A spin-1 Coulomb problem with Rashba coupling

In effective atomic units, H = ½p² + 0.2(S_xp_y − S_yp_x) − 1/r, with spin-1 matrices S. Enclose E, the lowest level with J_z = L_z + S_z = 1 and even parity in z, in the 3D continuum.

Bounds are rounded outwards (lower ones down, upper ones up), and each ε up to which W ≥ 0 is proved is rounded down. Gaps and percentages come from the printed numbers.

Without the attraction, H₀ has the lowest band ½p² − √((0.2p_y)² + (0.2p_x)²). Its minimum is at |p| = 0.2, where the energy is E₀ = −0.2²/2 = −0.02.

Absorbing the coupling into a matrix gauge field costs at most (0.04 + 0.04)/2, so the diamagnetic inequality gives E ≥ −0.5 − 0.04 = −0.54. Giving 0.415p² to the attraction puts its lowest level in this sector, n = 1, at −0.5/0.83. Then the band of H₀ − 0.415p² starts at −0.2²/0.34 = −2/17. Together, E ≥ −0.7201. From above, the trial function e^(−λr) with nℓ, m, spin = 1s, 0, +1 has ⟨H⟩ = 0.5λ² − λ, and λ = 1 gives E ≤ −0.5.

To prove E ≥ ε, show that H − ε has no negative eigenvalue. For a share t of the kinetic energy, write H − ε = [t(p² + λ²)/2 − 1/r] + W. The bracket is diagonal in the Sturmians, which are Coulomb functions with the common exponent λ and ⟨1/r⟩ = 1. Its entries are tλn − 1, with n = radial nodes + ℓ + 1, so only the first few are negative. If W ≥ 0, then W ≥ WP(PWP)⁻¹PW for any projector P (Aronszajn), and with P on a few Sturmians that leaves a finite matrix. For one function φ, with w = ⟨s, Wφ⟩ on each Sturmian s, the determinant changes sign, so that one negative eigenvalue is lifted, if ⟨φ, Wφ⟩ + Σw²/(tλn − 1) < 0. Sturmians left out of a table have w = 0.

Take t = 0.82, λ = 1 and ε = −0.5279. Then the band of H₀ − 0.41p² starts at −0.2²/0.36 = −1/9. That is at least ε + tλ²/2 = −0.1179, so W ≥ 0. For the single Sturmian φ with nℓ, m, spin = 1s, 0, +1,
  Wφ = [0.18/r + 0.0279 + 0.2(S_xp_y − S_yp_x)]φ.
The table has each operator's element between s and φ at λ = 1. By scaling, w is their sum with the weights 0.0279 and 0.2, plus 0.18 for s = φ.
s (nℓ, m, spin) | overlap | S_xp_y − S_yp_x | w | tλn − 1 | w²/(tλn − 1)
1s, 0, +1 | 1 | 0 | 0.2079 | −0.18 | −0.2401
2s, 0, +1 | −√2/2 | 0 | −0.01973 | 0.64 | 6.1e-4
2p, 1, 0 | 0 | −√2/2 | −0.1414 | 0.64 | 0.03124
The last column and ⟨φ, Wφ⟩ = 0.2079 add up to −3.5e-4 < 0. That lifts the bracket's only negative entry, so E ≥ −0.5279.

A mixture φ = Σ c·s does better, at t = 0.81, λ = 1 and ε = −0.521. Then the band of H₀ − 0.405p² starts at −0.2²/0.38 = −2/19. That covers ε + tλ²/2 = −0.116. With ⟨X⟩ for ⟨s, Xφ⟩ at λ = 1,
  w = ⟨s, Wφ⟩ = 0.19·n·c + 0.021⟨1⟩ + 0.2⟨S_xp_y − S_yp_x⟩.
s (nℓ, m, spin) | c | ⟨1⟩ | ⟨S_xp_y − S_yp_x⟩ | w | tλn − 1 | w²/(tλn − 1)
1s, 0, +1 | 8 | 8.0000 | −0.70711 | 1.5466 | −0.19 | −12.589
2s, 0, +1 | 0 | −5.6569 | 0 | −0.11879 | 0.62 | 0.0228
2p, 1, 0 | 1 | 2.0000 | −5.6569 | −0.70938 | 0.62 | 0.81165
3s, 0, +1 | 0 | 0 | 0.40825 | 0.081650 | 1.43 | 0.00466
3p, 1, 0 | 0 | −1.0000 | 0 | −0.021000 | 1.43 | 3.08e-4
3d, 2, −1 | 0 | 0 | −1.4142 | −0.28284 | 1.43 | 0.0559
3d, 0, +1 | 0 | 0 | −0.57735 | −0.11547 | 1.43 | 0.00932
Here Σ cw = 11.66 and the last column sums to −11.68. Their total is negative, so E ≥ −0.521.

Now P takes all Sturmians with n ≤ N. The upper bound is Rayleigh–Ritz's in the same shells, with its own λ, and both are checked in interval arithmetic.
N | functions | λ | t | lower | upper | gap/binding | seconds, given λ
1 | 1 | 1 | 0.82 | −0.5277 | −0.500 | 0.055 | 0.008
2 | 3 | 1 | 0.819 | −0.52052 | −0.51943 | 0.0022 | 0.009
3 | 7 | 1 | 0.819 | −0.5203807 | −0.520368 | 2.5e-5 | 0.009
5 | 19 | 1 | 0.81 | −0.5203788163 | −0.5203788132 | 6.2e-9 | 0.01
The binding energy obeys 0.5003788132 ≤ E₀ − E ≤ 0.5003788163, and relative gaps use its lower end. The earlier lower bounds fall short of the best upper one by 3.9% (diamagnetic inequality), 40% (shared kinetic energy), 1.5% (one-function projection) and 0.12% (mixture).

Perturbation theory from −1/2 adds −0.02 (ℓ = 1) at second order. Its total, −0.520000, is above the best upper bound by 0.076% of the binding energy.

At N = 3 and λ = 1, a small t leaves more Sturmians with tλn < 1, and a large t makes W ≥ 0 fail sooner:
t | 1/(tλ) | W ≥ 0 is proved up to ε = | lower
0.08 | 12.5 | −0.0618 | none found
0.2 | 5.00 | −0.1250 | none found
0.5 | 2.00 | −0.2900 | −0.520400
0.819 | 1.22 | −0.5200 | −0.5203807
0.9 | 1.11 | −0.6500 | −0.651

The best Ritz function's moments (uncertified), with the first trial's in brackets, are ⟨1/r⟩ ≈ 0.999 (1.00), ⟨r⟩ ≈ 1.50 (1.50), ⟨S_xp_y − S_yp_x⟩ ≈ −0.207 (0) and ⟨S_z⟩ ≈ 0.959 (1.00). The weights of ℓ = 0, 1 and 2 are 0.9596, 0.0391 and 0.0013.

Other levels, bounded the same way:
sector | level | lower | upper | level − E ≥ | ≤
J_z = 0, even in z | 1 | −0.53859 | −0.53856 | −0.01822 | −0.01818
J_z = 2, even in z | 1 | −0.16362 | −0.16361 | 0.35675 | 0.35677
J_z = 0, odd in z | 1 | −0.15926 | −0.15925 | 0.36111 | 0.36113

The sector's lowest level of H + g(S_xp_y − S_yp_x) is concave in g, and its slope is the mean ⟨S_xp_y − S_yp_x⟩. So the chords between lower bounds at ±g and E ≤ −0.5203788132 enclose that mean.
g | lower at g | lower at −g | mean ≥ | ≤
0.06 | −0.5348410164 | −0.5098935370 | −0.242 | −0.174
0.006 | −0.5216429246 | −0.5191544615 | −0.2107 | −0.2040
0.0006 | −0.5205034351 | −0.5202545951 | −0.20771 | −0.20703